Temple and Schur bounds for Ni₄Fe₂ as a doubly bridged pair of triangles

Sites 1, 6 are Fe³⁺ (s = 5/2); sites 2, 3, 4, 5 are Ni²⁺ (s = 1). H = Σ J Sᵢ·Sⱼ over 8 bonds (model values, cm⁻¹):
J = 10 on 1–2, 4–6, 5–6
J = 8 on 1–3, 2–3, 4–5
J = −4 on 2–5, 3–4
Bound E(S), the lowest energy of total spin S, and find the ground state's spin.

Bounds are rounded outwards (lower ones down, upper ones up), and the squared elements w and the terms of Schur's sum are rounded up. Errors and differences come from the printed numbers.

With S(…) summing spins, H is H₀ = 10 S₁·S₂ + 8 S(1,2)·S₃ + 8 S₄·S₅ + 10 S(4,5)·S₆ plus V = −4 S₂·S₅ − 4 S₃·S₄. If S(1,2), S(1,2,3), S(4,5) and S(4,5,6) have spins a, b, c and d, H₀ has Kambe's levels ε = a(a+1) + 4 b(b+1) − c(c+1) + 5 d(d+1) − 121.5. Piece by piece,
  −4 S₂·S₅ ≥ −4×1×1 = −4
  −4 S₃·S₄ ≥ −4×1×1 = −4
So V ≥ −4 − 4 = −8.

By Weyl, a sector's nth level is at least its nth ε − 8; ρ is this bound for n = 2. Its first Kambe state has ⟨H⟩ = η ≥ E, where each bond of V adds J × projection factors × the dot product of the groups it joins. V's squared elements w to other states follow from 6j symbols, and only nonzero ones are listed. Temple gives E ≥ η − Σw/(ρ − η) if η < ρ. The Schur complement gives E ≥ L if L < ρ and Σ w/(ε − 8 − L) ≤ η − L.

S = 1, 51 multiplets: (a, b, c, d) = (3/2, 1/2, 2, 1/2) at ε = −117, (3/2, 3/2, 2, 1/2) at −105, (3/2, 1/2, 2, 3/2) at −102, (5/2, 3/2, 2, 1/2) at −100, …
  η = −117 − 4×(−2/3)×(−2/3)×(1/4) − 4×(−2/3)×(−2/3)×(1/4) = −1061/9, between −117.889 and −117.888, and ρ = −113.
  To (3/2, 3/2, 2, 1/2) at −105: w = (−2×4 − 5×4)²×4/405 < 7.744
  To (3/2, 1/2, 2, 3/2) at −102: w = (−4 − 4)²×14/81 < 11.07
  To (5/2, 3/2, 2, 1/2) at −100: w = 4²×28/135 < 3.319
  To (3/2, 3/2, 2, 3/2) at −90: w = (−2×4 − 5×4)²×7/324 < 16.94
  To (3/2, 3/2, 1, 3/2) at −86: w = (−2×4 + 5×4)²×1/108 < 1.334
  To (5/2, 3/2, 2, 3/2) at −85: w = 4²×49/108 < 7.26
  To (5/2, 3/2, 1, 3/2) at −81: w = 4²×7/36 < 3.112
  Temple: E ≥ −117.889 − 50.779/4.888 ≥ −128.28, worse than Weyl's −125.
  Schur: L = −121.21 works, as 7.744/8.21 + 11.07/11.21 + 3.319/13.21 + 16.94/23.21 + 1.334/27.21 + 7.26/28.21 + 3.112/32.21 ≤ 0.944 + 0.988 + 0.252 + 0.73 + 0.05 + 0.258 + 0.097 = 3.319 ≤ 3.321.

S = 0, 19 multiplets: (a, b, c, d) = (3/2, 1/2, 2, 1/2) at ε = −117, (3/2, 3/2, 2, 3/2) at −90, (3/2, 3/2, 1, 3/2) at −86, (5/2, 3/2, 2, 3/2) at −85, …
  η = −117 − 4×(−2/3)×(−2/3)×(−3/4) − 4×(−2/3)×(−2/3)×(−3/4) = −343/3, between −114.3334 and −114.3333, and ρ = −98.
  To (3/2, 3/2, 2, 3/2) at −90: w = (−2×4 − 5×4)²×7/180 < 30.489
  To (3/2, 3/2, 1, 3/2) at −86: w = (−2×4 + 5×4)²×1/60 = 2.4
  To (5/2, 3/2, 2, 3/2) at −85: w = 4²×49/60 < 13.067
  To (5/2, 3/2, 1, 3/2) at −81: w = 4²×7/20 = 5.6
  Temple: E ≥ −114.3334 − 51.556/16.3333 ≥ −117.49.
  Schur: L = −116.81 works, as 30.489/18.81 + 2.4/22.81 + 13.067/23.81 + 5.6/27.81 ≤ 1.6209 + 0.1053 + 0.5489 + 0.2014 = 2.4765 ≤ 2.4766.

Diagonalization certifies −119.9131 ≤ E(1) ≤ −119.9130. Errors from that upper end, relative to η − E ≈ −117.888 + 119.913 = 2.025, with Schur and Ritz keeping the lowest Kambe states exactly:
  Weyl: ≥ −125 (251%)
  Temple: ≥ −128.28 (413%)
  1 state: ≥ −121.21 (64%), ≤ −117.888 (100%)
  2 states: ≥ −120.71 (39%), ≤ −118.46 (72%)
  3 states: ≥ −120.30 (19%), ≤ −119.01 (45%)
  5 states: ≥ −120.18 (13%), ≤ −119.16 (37%)
  9 states: ≥ −119.9227 (0.48%), ≤ −119.869 (2.2%)
  16 states: ≥ −119.9145 (0.074%), ≤ −119.9037 (0.46%)
Second-order perturbation theory, −117.888 − 7.744/12 − 11.07/15 − 3.319/17 − 16.94/27 − 1.334/31 − 7.26/32 − 3.112/36 ≈ −120.45, is too low by 27% of η − E.

For other spins Weyl gives E(2) ≥ −113 from (3/2, 3/2, 2, 1/2), E(3) ≥ −98 from (3/2, 3/2, 2, 3/2), E(4) ≥ −78 from (3/2, 5/2, 2, 3/2), and no less for the rest. So S = 1 is lowest, by between −116.81 + 119.913 = 3.103 and −114.3333 + 119.9131 = 5.5798 cm⁻¹.